Three-index conditions on a few orbitals: sulfur difluoride (SF₂), (14e, 9o)

The model geometry is C2v, with these bond lengths in Å: each S–F 1.61. Angle: F1–S–F2 99°. H is the Coulomb Hamiltonian of 14 electrons in the 9 natural orbitals of a ¹A₁ CASSCF/def2-SVP solution, with 10 inner orbitals (6 a₁, 1 b₁, 3 b₂) kept full. This finite model is defined by its integrals in double precision, and its lower bounds say nothing about the continuum.

Orbitals (C2v labels; main atomic weights):
1 (b₁): π(S–F); F 2p 91%, S 3p 9%
2 (a₂): nonbonding π; F 2p 100%
3 (b₁): S 3pπ
4 (a₁): nonbonding; F 2p 87%, S 3s 10%
5 (b₂): nonbonding; F 2p 95%
6 (a₁): σ(S–F); F 2p 66%, S 3p 31%
7 (b₂): σ(S–F); F 2p 79%, S 3p 18%
8 (a₁): σ*(S–F); S 3p 49%, F 2p 26%
9 (b₂): σ*(S–F); S 3p 62%, F 2p 20%, non-valence 13%

The determinant Φ with occupations |222222200⟩ lies at −596.0319 hartree. E is H's lowest singlet eigenvalue, in millihartree (mEh) from there, and −E will be called the correlation energy. On which orbitals must T1 and T2′ be imposed to mend the DQG lower bound?

Energy bounds are rounded outwards (lower ones down, upper ones up). The gaps and percentages that follow come from the printed numbers.

⟨H⟩ is linear in the one- and two-electron density matrices (the moments), so its minimum under conditions that every state obeys is a lower bound, here certified in interval arithmetic. The minimizing moments are called the optimum. With annihilators a, occupations n = a†a and their total N, ⟨B†B⟩ ≥ 0 for any linear combination B of monomials aa (D), a†a† (Q) or a†a (G). For aaa (T1) or a†aa (T2), the three-electron terms cancel in ⟨B†B + BB†⟩ ≥ 0. T2′ is ⟨B†B + CC†⟩ ≥ 0, where C is of type a†aa and B adds single annihilators to it. The moments are spin-invariant, and obey the sum rules ⟨X(N − 14)⟩ = ⟨XS_z⟩ = 0 for X = 1 or a†a.

Full CI (151 ¹A₁ functions) gives a state Ψ with the leading weights |222222200⟩ 0.966, |222221111⟩ 0.012, |222222020⟩ 0.0046, |222220220⟩ 0.0042, |222222002⟩ 0.0025, |222220202⟩ 0.0022 and occupations 2.000, 2.000, 1.999, 1.996, 1.996, 1.971, 1.969, 0.039, 0.031. Ψ proves E ≤ −62.0988 and is numerically exact, so a lower bound's gap to that is its own slack. DQG gives E ≥ −63.309 in 0.2 s, a gap of 1.2102 mEh, or 1.9% of the correlation energy.

Restricted to k orbitals, T1 and T2′ are matrices with one row for each operator, or k(2k² − k + 1) spin-adapted rows. The DQG optimum, with (uncertified) occupations 2.000, 2.000, 1.999, 1.995, 1.995, 1.970, 1.969, 0.041, 0.032, violates them by over 10⁻⁵ on 3 of the 36 pairs, 24 of the 84 triples and 70 of the 126 quadruples of orbitals. An eigenvalue is the least value of a condition's mean square over B with coefficients of norm 1. Each line below adds the conditions on one of the most violated sets to DQG, or on all sets of a size at once, as separate matrices.
orbitals | rows | lowest eigenvalue | E ≥ | DQG gap closed
{3,4} | 14 | −0.00003 | −63.308 | 0.1%
{3,7} | 14 | −0.00002 | −63.309 | 0%
{4,6,8} | 48 | −0.00013 | −63.294 | 1.2%
{1,3,9} | 48 | −0.00004 | −63.307 | 0.2%
{1,3,4} | 48 | −0.00004 | −63.308 | 0.1%
{6,7,8,9} | 116 | −0.00066 | −63.248 | 5.0%
{4,6,8,9} | 116 | −0.00030 | −63.273 | 3.0%
{4,7,8,9} | 116 | −0.00017 | −63.288 | 1.7%
{4,6,7,8} | 116 | −0.00014 | −63.280 | 2.4%
all pairs | 504 | – | −63.308 | 0.1%
all triples | 4032 | – | −63.287 | 1.8%

Now grow the best of those quadruples, 6, 7 [σ(S–F)] and 8, 9 [σ*(S–F)], by adding each time the orbital that exposes the lowest eigenvalue. The DQG optimum violates T2′ on the set. Take B₁ = a†₆↓a₈↑a₇↑, B₂ = a†₇↓a₈↑a₆↑ and B₃ = a†₆↓a₉↑a₆↑ (braces are anticommutators).
rounded mean of | Ψ | DQG
{B₁†, B₁} = (1−n₆↓)n₇↑n₈↑ + n₆↓(1−n₇↑)(1−n₈↑) = n₆↓ − n₆↓n₇↑ − n₆↓n₈↑ + n₇↑n₈↑ | 0.00771 | 0.01005
{B₂†, B₂} = n₆↑(1−n₇↓)n₈↑ + (1−n₆↑)n₇↓(1−n₈↑) | 0.00778 | 0.00640
{B₃†, B₃} = n₆↑(1−n₆↓)n₉↑ + (1−n₆↑)n₆↓(1−n₉↑) | 0.00665 | 0.00573
{B₁†, B₂} = −[n₈↑ + (1−n₈↑)]a†₇↑a†₇↓a₆↓a₆↑ = −a†₇↑a†₇↓a₆↓a₆↑ | −0.00684 | −0.00722
{B₁†, B₃} = [(1−n₆↓) + n₆↓]a†₇↑a†₈↑a₉↑a₆↑ = a†₇↑a†₈↑a₉↑a₆↑ | −0.00655 | −0.00721
{B₂†, B₃} = −[n₆↑ + (1−n₆↑)]a†₆↓a†₈↑a₉↑a₇↓ = −a†₆↓a†₈↑a₉↑a₇↓ | 0.00553 | 0.00409
For B = 3B₁ + 2B₂ + 2B₃, the last column gives ⟨B†B + BB†⟩ = 9×0.01005 + 4×0.00640 + 4×0.00573 − 12×0.00722 − 12×0.00721 + 8×0.00409 = −0.00147, against 0.01067 in Ψ. With 116 rows on {6,7,8,9} (0.2 s), E ≥ −63.248: 5.0% of the DQG gap is closed.

Adding orbital 1, 2, 3, 4 or 5 would expose an eigenvalue of −0.00019, −0.00017, −0.00012, −0.00074 or −0.00063, so 4 [nonbonding] is next. The previous optimum violates T1 on the enlarged set. Take B₁ = a₇↑a₆↓a₄↑, B₂ = a₇↓a₆↑a₄↑, B₃ = a₉↑a₈↓a₄↑ and B₄ = a₉↓a₈↑a₄↑.
rounded mean of | Ψ | optimum
{B₁†, B₁} = n₄↑n₆↓n₇↑ + (1−n₄↑)(1−n₆↓)(1−n₇↑) = 1 − n₄↑ − n₆↓ − n₇↑ + n₄↑n₆↓ + n₄↑n₇↑ + n₆↓n₇↑ | 0.97575 | 0.97502
{B₂†, B₂} = n₄↑n₆↑n₇↓ + (1−n₄↑)(1−n₆↑)(1−n₇↓) | 0.97495 | 0.97422
{B₃†, B₃} = n₄↑n₈↓n₉↑ + (1−n₄↑)(1−n₈↓)(1−n₉↑) | 0.00711 | 0.00703
{B₄†, B₄} = n₄↑n₈↑n₉↓ + (1−n₄↑)(1−n₈↑)(1−n₉↓) | 0.00719 | 0.00694
{B₁†, B₂} = [n₄↑ + (1−n₄↑)]a†₆↓a†₇↑a₇↓a₆↑ = a†₆↓a†₇↑a₇↓a₆↑ | −0.00606 | −0.00600
{B₁†, B₃} = [n₄↑ + (1−n₄↑)]a†₆↓a†₇↑a₉↑a₈↓ = a†₆↓a†₇↑a₉↑a₈↓ | −0.05194 | −0.04979
{B₁†, B₄} = [n₄↑ + (1−n₄↑)]a†₆↓a†₇↑a₉↓a₈↑ = a†₆↓a†₇↑a₉↓a₈↑ | 0.05711 | 0.05892
{B₂†, B₃} = [n₄↑ + (1−n₄↑)]a†₆↑a†₇↓a₉↑a₈↓ = a†₆↑a†₇↓a₉↑a₈↓ | 0.05711 | 0.05892
{B₂†, B₄} = [n₄↑ + (1−n₄↑)]a†₆↑a†₇↓a₉↓a₈↑ = a†₆↑a†₇↓a₉↓a₈↑ | −0.05194 | −0.04979
{B₃†, B₄} = [n₄↑ + (1−n₄↑)]a†₈↓a†₉↑a₉↓a₈↑ = a†₈↓a†₉↑a₉↓a₈↑ | −0.00544 | −0.00483
For B = B₁ − B₂ + 9B₃ − 9B₄, the last column gives ⟨B†B + BB†⟩ = 0.97502 + 0.97422 + 81×0.00703 + 81×0.00694 + 2×0.00600 − 18×0.04979 − 18×0.05892 − 18×0.05892 − 18×0.04979 + 162×0.00483 = −0.03829, against 0.07660 in Ψ.
The previous optimum violates T2′ on the enlarged set. Take B₁ = a†₈↓a₆↑a₄↑, B₂ = a†₄↓a₉↑a₇↑, B₃ = a†₄↓a₈↑a₆↑ and B₄ = a†₄↓a₈↑a₄↑, with {B₁†, B₂} = 0.
rounded mean of | Ψ | optimum
{B₁†, B₁} = n₄↑n₆↑(1−n₈↓) + (1−n₄↑)(1−n₆↑)n₈↓ = n₈↓ + n₄↑n₆↑ − n₄↑n₈↓ − n₆↑n₈↓ | 0.97310 | 0.97329
{B₂†, B₂} = (1−n₄↓)n₇↑n₉↑ + n₄↓(1−n₇↑)(1−n₉↑) | 0.00875 | 0.00864
{B₃†, B₃} = (1−n₄↓)n₆↑n₈↑ + n₄↓(1−n₆↑)(1−n₈↑) | 0.00612 | 0.00583
{B₄†, B₄} = n₄↑(1−n₄↓)n₈↑ + (1−n₄↑)n₄↓(1−n₈↑) | 0.00102 | 0.00079
{B₁†, B₃} = [n₆↑ + (1−n₆↑)]a†₄↑a†₄↓a₈↓a₈↑ = a†₄↑a†₄↓a₈↓a₈↑ | −0.01515 | −0.01952
{B₁†, B₄} = [n₄↑ + (1−n₄↑)]a†₄↓a†₆↑a₈↓a₈↑ = a†₄↓a†₆↑a₈↓a₈↑ | 0.01709 | 0.01697
{B₂†, B₃} = [(1−n₄↓) + n₄↓]a†₇↑a†₉↑a₈↑a₆↑ = a†₇↑a†₉↑a₈↑a₆↑ | −0.00705 | −0.00666
{B₂†, B₄} = [(1−n₄↓) + n₄↓]a†₇↑a†₉↑a₈↑a₄↑ = a†₇↑a†₉↑a₈↑a₄↑ | 0.00205 | 0.00210
{B₃†, B₄} = [(1−n₄↓)n₈↑ − n₄↓(1−n₈↑)]a†₆↑a₄↑ = −(n₄↓ − n₈↑)a†₆↑a₄↑ | −0.00181 | −0.00175
For B = B₁ + 17B₂ + 13B₃ − 30B₄, the last column gives ⟨B†B + BB†⟩ = 0.97329 + 289×0.00864 + 169×0.00583 + 900×0.00079 − 26×0.01952 − 60×0.01697 − 442×0.00666 − 1020×0.00210 + 780×0.00175 = −0.07992, against 0.23953 in Ψ. With 230 rows on {4,6,7,8,9} (0.5 s), E ≥ −63.034: 23% of the DQG gap is closed.

Adding orbital 1, 2, 3 or 5 would expose an eigenvalue of −0.00007, −0.00006, −0.00014 or −0.00069, so 5 [nonbonding] is next. With 402 rows on {4,5,6,7,8,9} (0.9 s), E ≥ −62.537: 64% of the DQG gap is closed.

Adding orbital 1, 2 or 3 would expose an eigenvalue of −0.00003, −0.00003 or −0.00026, so 3 [S 3pπ] is next. The previous optimum violates T2′ on the enlarged set. For B = a†₃↓a₈↓a₃↑, {B†, B} = n₃↑(1−n₃↓)n₈↓ + (1−n₃↑)n₃↓(1−n₈↓) = n₃↓ − n₃↑n₃↓ + n₃↑n₈↓ − n₃↓n₈↓ has the mean 0.000010 in Ψ, but −0.000014 in that optimum. With 644 rows on {3,4,5,6,7,8,9} (1.0 s), E ≥ −62.416: 74% of the DQG gap is closed.

Adding orbital 1 or 2 would expose an eigenvalue of −0.00015 or −0.00011, so 1 [π(S–F)] is next. The previous optimum violates T2′ on the enlarged set. Take B₁ = a†₁↓a₈↑a₃↑, B₂ = a†₃↓a₈↑a₁↑ and B₃ = a†₃↓a₈↑a₃↑.
rounded mean of | Ψ | optimum
{B₁†, B₁} = (1−n₁↓)n₃↑n₈↑ + n₁↓(1−n₃↑)(1−n₈↑) = n₁↓ − n₁↓n₃↑ − n₁↓n₈↑ + n₃↑n₈↑ | 0.000285 | 0.000409
{B₂†, B₂} = n₁↑(1−n₃↓)n₈↑ + (1−n₁↑)n₃↓(1−n₈↑) | 0.000322 | 0.000329
{B₃†, B₃} = n₃↑(1−n₃↓)n₈↑ + (1−n₃↑)n₃↓(1−n₈↑) | 0.000017 | 0.000026
{B₁†, B₂} = −[n₈↑ + (1−n₈↑)]a†₃↑a†₃↓a₁↓a₁↑ = −a†₃↑a†₃↓a₁↓a₁↑ | −0.000196 | −0.000266
{B₁†, B₃} = −[n₃↑n₈↑ − (1−n₃↑)(1−n₈↑)]a†₃↓a₁↓ = (1 − n₃↑ − n₈↑)a†₃↓a₁↓ | −0.000015 | −0.000030
{B₂†, B₃} = [(1−n₃↓)n₈↑ − n₃↓(1−n₈↑)]a†₁↑a₃↑ = −(n₃↓ − n₈↑)a†₁↑a₃↑ | −0.000027 | −0.000065
For B = B₁ + B₂ + 2B₃, the last column gives ⟨B†B + BB†⟩ = 0.000409 + 0.000329 + 4×0.000026 − 2×0.000266 − 4×0.000030 − 4×0.000065 = −0.000070, against 0.000115 in Ψ. With 968 rows on {1,3,4,5,6,7,8,9} (2.1 s), E ≥ −62.302: 83% of the DQG gap is closed.

Orbital 2 [nonbonding π] comes last. With 1,386 rows on {1,2,3,4,5,6,7,8,9} (4.3 s), E ≥ −62.1351: 97% of the DQG gap is closed, and 0.0363 mEh (0.058% of the correlation energy) is left.

Leaving one orbital out loses part of the full gain, from DQG to T1 and T2′ on all orbitals:
orbital | occupation in Ψ | E ≥ | share of the full gain lost
1 [π(S–F)] | 2.000 | −62.316 | 15%
2 [nonbonding π] | 2.000 | −62.302 | 14%
3 [S 3pπ] | 1.999 | −62.409 | 23%
4 [nonbonding] | 1.996 | −62.930 | 68%
5 [nonbonding] | 1.996 | −62.901 | 65%
6 [σ(S–F)] | 1.971 | −63.157 | 87%
7 [σ(S–F)] | 1.969 | −63.143 | 86%
8 [σ*(S–F)] | 0.039 | −63.209 | 91%
9 [σ*(S–F)] | 0.031 | −63.216 | 92%

So 6 of the 9 orbitals, with 29% of the rows, bring 66% of what all 9 gain.